Two-electron density-matrix bounds for the bromomethyl cation (H₂CBr⁺), (12e, 10o)

The model geometry is planar C2v, with these bond lengths in Å: C–Br 1.74; each C–H 1.10. Angle: H1–C–H2 121°. H is the Coulomb Hamiltonian of 12 electrons in the 10 natural orbitals of a ¹A₁ CASSCF/cc-pVDZ solution, with 15 inner orbitals (8 a₁, 1 a₂, 3 b₁, 3 b₂) kept full. This finite model is defined by its integrals in double precision, and its lower bounds say nothing about the continuum.

Orbitals (C2v labels; main atomic weights):
1 (b₂): Br 4p
2 (a₁): Br 4s
3 (a₁): σ(C–H); C 2s 49%, H 1s 37%
4 (b₂): σ(C–H); C 2p 61%, H 1s 38%
5 (a₁): σ(C–Br); Br 4p 53%, C 2p 36%
6 (b₁): π(C–Br); Br 4p 73%, C 2p 26%
7 (b₁): π*(C–Br); C 2p 70%, Br 4p 26%
8 (a₁): σ*(C–Br); Br 4p 42%, C 2p 29%
9 (b₂): σ*(C–H); H 1s 59%, C 2p 35%
10 (a₁): σ*(C–H); H 1s 56%, C 2s 23%

The determinant Φ with occupations |2222220000⟩ lies at −2611.0539 hartree. E is H's lowest singlet eigenvalue, in millihartree (mEh) from there, and −E will be called the correlation energy. How closely does each positivity condition bound E, and what does it forbid?

Energy bounds are rounded outwards (lower ones down, upper ones up). The gaps and percentages that follow come from the printed numbers, and are rounded down where marked ≥.

⟨H⟩ is linear in the one- and two-electron density matrices (the moments), so its minimum under conditions that every state obeys is a lower bound, here certified in interval arithmetic. The minimizing moments are called the optimum. With annihilators a, occupations n = a†a and their total N, ⟨B†B⟩ ≥ 0 for any linear combination B of monomials aa (D), a†a† (Q) or a†a (G). For aaa (T1) or a†aa (T2), the three-electron terms cancel in ⟨B†B + BB†⟩ ≥ 0. The moments are spin-invariant, and obey the sum rules ⟨X(N − 12)⟩ = ⟨XS_z⟩ = 0 for X = 1 or a†a. So the 12 electrons form 21 singlet and 45 triplet pairs, and the 8 holes 10 and 18. The 821 distinct moments fill blocks of these sizes.
operators | A₁ | A₂ | B₁ | B₂
D, Q, spin 0 | 24 | 6 | 10 | 15
D, Q, spin 1 | 14 | 6 | 10 | 15
G, spin 0 | 38 | 12 | 20 | 30
G, spin 1 | 38 | 12 | 20 | 30
T1, spin 1/2 | 105 | 60 | 70 | 95
T1, spin 3/2 | 30 | 30 | 26 | 34
T2, spin 1/2 | 320 | 180 | 212 | 288
T2, spin 3/2 | 135 | 90 | 96 | 129

H couples Φ by V = 114 mEh to a function with occupations |2222202000⟩ that lies Δ = 648 above it, so those two alone reach about Δ/2 − √(V² + Δ²/4) = −19. Full CI (3,644 ¹A₁ functions) gives a state Ψ with the leading weights |2222220000⟩ 0.931, |2222202000⟩ 0.019, |2222111100⟩ 0.015, |2222020200⟩ 0.0058, |2211220011⟩ 0.0057, |2220220020⟩ 0.0039 and occupations 1.999, 1.998, 1.981, 1.977, 1.964, 1.938, 0.066, 0.036, 0.021, 0.020. Ψ proves E ≤ −104.839 and is numerically exact, so a lower bound's gap to that is its own slack. Among cheaper upper bounds, CISD (104 functions) gives −97.2, CISDT (487 functions) gives −99.8 and CISDTQ (1,457 functions) gives −104.52.

In the ladder, Pauli caps each spin orbital at one electron. An eigenvalue is the least value of a condition's mean square over B with coefficients of norm 1, and the last column has those below −10⁻⁵ of the next two conditions, at each optimum.
conditions | E ≥ | gap | gap over −E | seconds | eigenvalues
D | −11378 | 11273.161 | 10753% | 0.7 | Q −4.8, G −29
D+Pauli | −7760 | 7655.161 | 7302% | 0.7 | Q −1.0, G −9.0
DQ | −665 | 560.161 | 534% | 0.8 | G −1.6, T1 −0.30
DG | −138.9 | 34.061 | 32% | 1.1 | Q −0.070, T1 −0.066
DQG | −122.80 | 17.961 | 17% | 1.3 | T1 −0.0084, T2 −0.014
DQG+T1 | −111.72 | 6.881 | 6.6% | 3.4 | T2 −0.0032
DQG+T2 | −105.387 | 0.548 | 0.52% | 21 | –
DQG+T1+T2 | −105.387 | 0.548 | 0.52% | 23 | –

D alone lets orbital 2 [Br 4s] hold 5.56 electrons, and Pauli closes 32% of the D gap.

The D+Pauli optimum violates Q, for example on orbitals 1 [Br 4p] and 2 [Br 4s]. For B = a†₁↑a†₂↓, B†B = (1−n₁↑)(1−n₂↓) = 1 − n₁↑ − n₂↓ + n₁↑n₂↓ has the rounded mean 0.000 in Ψ, but −0.924 in that optimum. In all, Q closes 93% of the D+Pauli gap. Imposing this inequality alone gives E ≥ −7487, or 3.8% of the gain from Q. All of Q on these 2 orbitals gives E ≥ −7436, or 4.6% of that gain.

The DQ optimum violates G, for example on orbitals 8 [σ*(C–Br)] and 10 [σ*(C–H)]. For B = a†₈↑a₁₀↓, B†B = (1−n₈↑)n₁₀↓ = n₁₀↓ − n₈↑n₁₀↓ has the mean 0.009 in Ψ, but −0.073 in that optimum. In all, G closes 97% of the DQ gap. Imposing this inequality alone gains next to nothing. All of G on these 2 orbitals gives E ≥ −661, or 0.7% of the gain from G.

The DG optimum violates Q, for example on orbital 1 [Br 4p]. For B = a†₁↑a†₁↓, B†B = (1−n₁↑)(1−n₁↓) = 1 − n₁↑ − n₁↓ + n₁↑n₁↓ has the rounded mean 0.000 in Ψ, but −0.012 in that optimum. In all, Q closes 47% of the DG gap. Imposing this inequality alone gives E ≥ −138.6, or 1.9% of the gain from Q.

The DQG optimum violates T1, for example on orbitals 3 [σ(C–H)], 7 [π*(C–Br)] and 10 [σ*(C–H)]. For B = a₁₀↑a₇↑a₃↑ (braces are anticommutators), {B†, B} = n₃↑n₇↑n₁₀↑ + (1−n₃↑)(1−n₇↑)(1−n₁₀↑) = 1 − n₃↑ − n₇↑ − n₁₀↑ + n₃↑n₇↑ + n₃↑n₁₀↑ + n₇↑n₁₀↑ has the mean 0.002 in Ψ, but −0.002 in that optimum. In all, T1 closes 62% of the DQG gap. Imposing this inequality alone gives E ≥ −122.66, or 1.3% of the gain from T1. All of T1 on these 3 orbitals gives E ≥ −122.62, or 1.6% of that gain.

The DQG optimum violates T2, for example on orbitals 3, 4 [σ(C–H)], 6 [π(C–Br)], 7 [π*(C–Br)] and 10 [σ*(C–H)]. Take B₁ = a†₄↓a₁₀↑a₆↑ and B₂ = a†₄↓a₇↑a₃↑.
rounded mean of | Ψ | DQG
{B₁†, B₁} = (1−n₄↓)n₆↑n₁₀↑ + n₄↓(1−n₆↑)(1−n₁₀↑) = n₄↓ − n₄↓n₆↑ − n₄↓n₁₀↑ + n₆↑n₁₀↑ | 0.0331 | 0.0390
{B₂†, B₂} = n₃↑(1−n₄↓)n₇↑ + (1−n₃↑)n₄↓(1−n₇↑) | 0.0052 | −0.0005
{B₁†, B₂} = [(1−n₄↓) + n₄↓]a†₆↑a†₁₀↑a₇↑a₃↑ = a†₆↑a†₁₀↑a₇↑a₃↑ | 0.0069 | 0.0096
The last column's −0.0005 for B₂ is already impossible, and the cross term makes it worse. For B = B₁ − 3B₂, ⟨B†B + BB†⟩ = 0.0390 − 9×0.0005 − 6×0.0096 = −0.0231, against 0.0385 in Ψ. In all, T2 closes 97% of the DQG gap. Imposing this 2×2 block alone gives E ≥ −122.74, or 0.3% of the gain from T2. All of T2 on these 5 orbitals gives E ≥ −121.48, or 7.6% of that gain.

The DQG+T1 optimum violates T2, for example on orbitals 3, 4 [σ(C–H)], 5 [σ(C–Br)] and 8 [σ*(C–Br)]. Take B₁ = a†₄↓a₅↑a₄↑, B₂ = a†₃↓a₅↑a₃↑ and B₃ = a†₈↓a₈↑a₅↑.
rounded mean of | Ψ | DQG+T1
{B₁†, B₁} = n₄↑(1−n₄↓)n₅↑ + (1−n₄↑)n₄↓(1−n₅↑) = n₄↓ − n₄↑n₄↓ + n₄↑n₅↑ − n₄↓n₅↑ | 0.00457 | 0.00420
{B₂†, B₂} = n₃↑(1−n₃↓)n₅↑ + (1−n₃↑)n₃↓(1−n₅↑) | 0.00480 | 0.00325
{B₃†, B₃} = n₅↑n₈↑(1−n₈↓) + (1−n₅↑)(1−n₈↑)n₈↓ | 0.00166 | 0.00063
{B₁†, B₂} = [n₅↑ + (1−n₅↑)]a†₃↓a†₄↑a₄↓a₃↑ = a†₃↓a†₄↑a₄↓a₃↑ | −0.00313 | −0.00318
{B₁†, B₃} = −[n₅↑ + (1−n₅↑)]a†₄↑a†₈↓a₈↑a₄↓ = −a†₄↑a†₈↓a₈↑a₄↓ | −0.00035 | −0.00135
{B₂†, B₃} = −[n₅↑ + (1−n₅↑)]a†₃↑a†₈↓a₈↑a₃↓ = −a†₃↑a†₈↓a₈↑a₃↓ | 0.00011 | −0.00011
For B = B₁ + B₂ + B₃, the last column gives ⟨B†B + BB†⟩ = 0.00420 + 0.00325 + 0.00063 − 2×0.00318 − 2×0.00135 − 2×0.00011 = −0.00120, against 0.00429 in Ψ. In all, T2 closes 92% of the DQG+T1 gap. Imposing this 3×3 block alone gives E ≥ −111.70, or 0.3% of the gain from T2. All of T2 on these 4 orbitals gives E ≥ −111.70, or 0.3% of that gain.

The optima's moments, here and above, are uncertified. In this selection, n with no arrow counts both spins, and S is an orbital's spin.
rounded mean of | Ψ | DQG+T1+T2 | DQG+T1 | DQG | DQ
n₁ | 1.999 | 1.999 | 1.996 | 1.996 | 1.679
n₂ | 1.998 | 1.998 | 1.997 | 1.997 | 1.978
n₃ | 1.981 | 1.980 | 1.979 | 1.973 | 1.740
n₄ | 1.977 | 1.976 | 1.971 | 1.973 | 1.735
n₅ | 1.964 | 1.963 | 1.961 | 1.960 | 1.717
n₆ | 1.938 | 1.938 | 1.935 | 1.927 | 1.682
n₇ | 0.066 | 0.067 | 0.077 | 0.082 | 0.621
n₈ | 0.036 | 0.037 | 0.041 | 0.042 | 0.323
n₉ | 0.021 | 0.021 | 0.022 | 0.026 | 0.262
n₁₀ | 0.020 | 0.020 | 0.022 | 0.026 | 0.262
a†₇↑a†₇↓a₆↓a₆↑ | −0.137 | −0.137 | −0.141 | −0.144 | −0.334
a†₈↑a†₈↓a₅↓a₅↑ | −0.078 | −0.079 | −0.080 | −0.087 | −0.243
a†₉↑a†₉↓a₄↓a₄↑ | −0.064 | −0.064 | −0.070 | −0.071 | −0.239
S₅·S₈ | −0.013 | −0.013 | −0.014 | −0.014 | −0.004
S₆·S₇ | −0.012 | −0.012 | −0.012 | −0.011 | −0.011

So −105.387 ≤ E ≤ −104.839. CISD provably holds at least 97.2/122.80 ≥ 79.1% of the correlation energy by DQG, and 97.2/105.387 ≥ 92.2% by DQG+T1+T2.